Closed-walk bounds for the Γ-matrix Kitaev model on a partly diamond-decorated prismatic pentagonal lattice, K = (2, 3, 2, 3)

Spins 3/2, each with five anticommuting Hermitian matrices Γ that square to 1, sit on the infinite prismatic pentagonal lattice with each bond of one kind replaced by a bonded pair of sites, each joined to both its ends. Its 2D cell has seven sites (A1, A2, B, C1 to C4), and C3(1,0) is C3 shifted by (1,0) cells. Each cell's 13 bonds form four symmetry classes:
class 1, K₁ = 2: A1–C1, A1–C2, A1–C3, A1–C4, A2–C1, A2–C2, A2–C3(1,0), A2–C4(1,0) (making one-dimensional strands)
class 2, K₂ = 3: C1–C2, C3–C4 (making dimers)
class 3, K₃ = 2: A1–B(0,−1), A2–B (original bonds, making three-site paths)
class 4, K₄ = 3: B–B(1,0) (original bonds, making chains)
A site uses a different Γ for each of its bonds in H = Σ K ΓᵢΓⱼ. Bound the ground-state energy per site, e, without assuming a flux sector.

Bounds are rounded outwards (lower ones down, upper ones up). Gaps come from the printed bounds.

Kitaev's mapping turns H into free Majorana fermions with conserved bond signs uᵢⱼ = −uⱼᵢ = ±1. For the best signs, e = −⟨|ε|⟩/2, averaged over the eigenvalues ε of Mᵢⱼ = iKuᵢⱼ. Row sums show |ε| ≤ 10. The moments μₙ = ⟨εⁿ⟩ count closed walks, and odd loops cancel against their reverses. Let w₁ be the mean product of iu around these loops, from −1 (π flux) to 1:
w₁: A1–C1–A2–C2, two squares a cell
With ΣK² = 20 at A1, 26 at B and 17 at C1,
  μ₂ = 134/7
  μ₄ = 4458/7 + (256/7)w₁
  μ₆ = 176696/7 + 2688w₁
  μ₈ = 7754378/7 + (1126912/7)w₁ + (163840/7)v
where −1 ≤ v ≤ 1 averages the 18 further loops a cell that 8 steps can trace.

Cauchy–Schwarz gives e ≥ −√μ₂/2 ≥ −2.1877. An even polynomial that touches t = |ε| from above at 3 and 6 uses more:
  32076 + 6075t² − 108t⁴ + t⁶ − 26244t = (t − 3)²(t − 6)²(99 + 18t + t²) ≥ 0.
Averaging gives 26244⟨|ε|⟩ ≤ 733814/7 − (8832/7)w₁, which is at most 742646/7, at w₁ = −1. So e ≥ −371323/183708 > −2.0213.

For a trial sector, take u = 1 along each bond as listed, but −1 on A2–C1, A1(0,1)–C4(0,1), A2(0,1)–C1(0,1), A2(0,1)–C4(1,1) and B(0,1)–B(1,1), repeated by (2,0) and (1,−1). Then w₁ = −1, and this sector has μ₄ = 4202/7 and μ₆ = 157880/7. Hölder's inequality gives e ≤ −√(μ₂³/μ₄)/2 ≤ −1.7092, and polynomials under |ε| of degree 8, 12, 16 and 60 give −1.8488, −1.8988, −1.9182 and −1.9531. An uncertified band sum is −1.9540.

Any even polynomial above |ε| on [0, 10] bounds e from below once every loop is given its worst flux. A linear program picks one of each degree, and Sturm's theorem checks it. The last two columns describe the uncertified optimum, and like the gap they use the loop relations.
degree | loop types | e ≥ | with loop relations | relative gap to −1.9531 | touches at t | w₁
2 | 0 | −2.1877 | −2.1877 | 12% | 4.4 | –
4 | 1 | −2.1187 | −2.1187 | 8.5% | 4.0, 10.0 | −1
6 | 1 | −2.0187 | −2.0187 | 3.4% | 2.8, 6.3 | −1
8 | 4 | −2.0115 | −2.0060 | 2.7% | 2.6, 6.1, 10.0 | −1
10 | 6 | −1.9947 | −1.9793 | 1.3% | 1.9, 5.1, 7.2 | −1
12 | 31 | −1.9938 | −1.9761 | 1.2% | 1.8, 5.0, 7.0, 10.0 | −1
14 | 99 | −1.9909 | −1.9655 | 0.63% | 1.5, 4.1, 5.8, 7.4 | −1
16 | 298 | −1.9909 | −1.9641 | 0.56% | 1.4, 3.9, 5.7, 7.4, 10.0 | −1
The 10850 loop relations at degree 16 are among the linear inequalities that follow when two loops' signs fix that of a third.

The best lower bound is the table's entry for degree 16 with loop relations, from a separate polynomial that isn't printed. So −1.9641 ≤ e ≤ −1.9531. At degree 16 with the loop relations, w₁ ≥ −0.54 would force e ≥ −1.9530, so over 77% of those squares have π flux.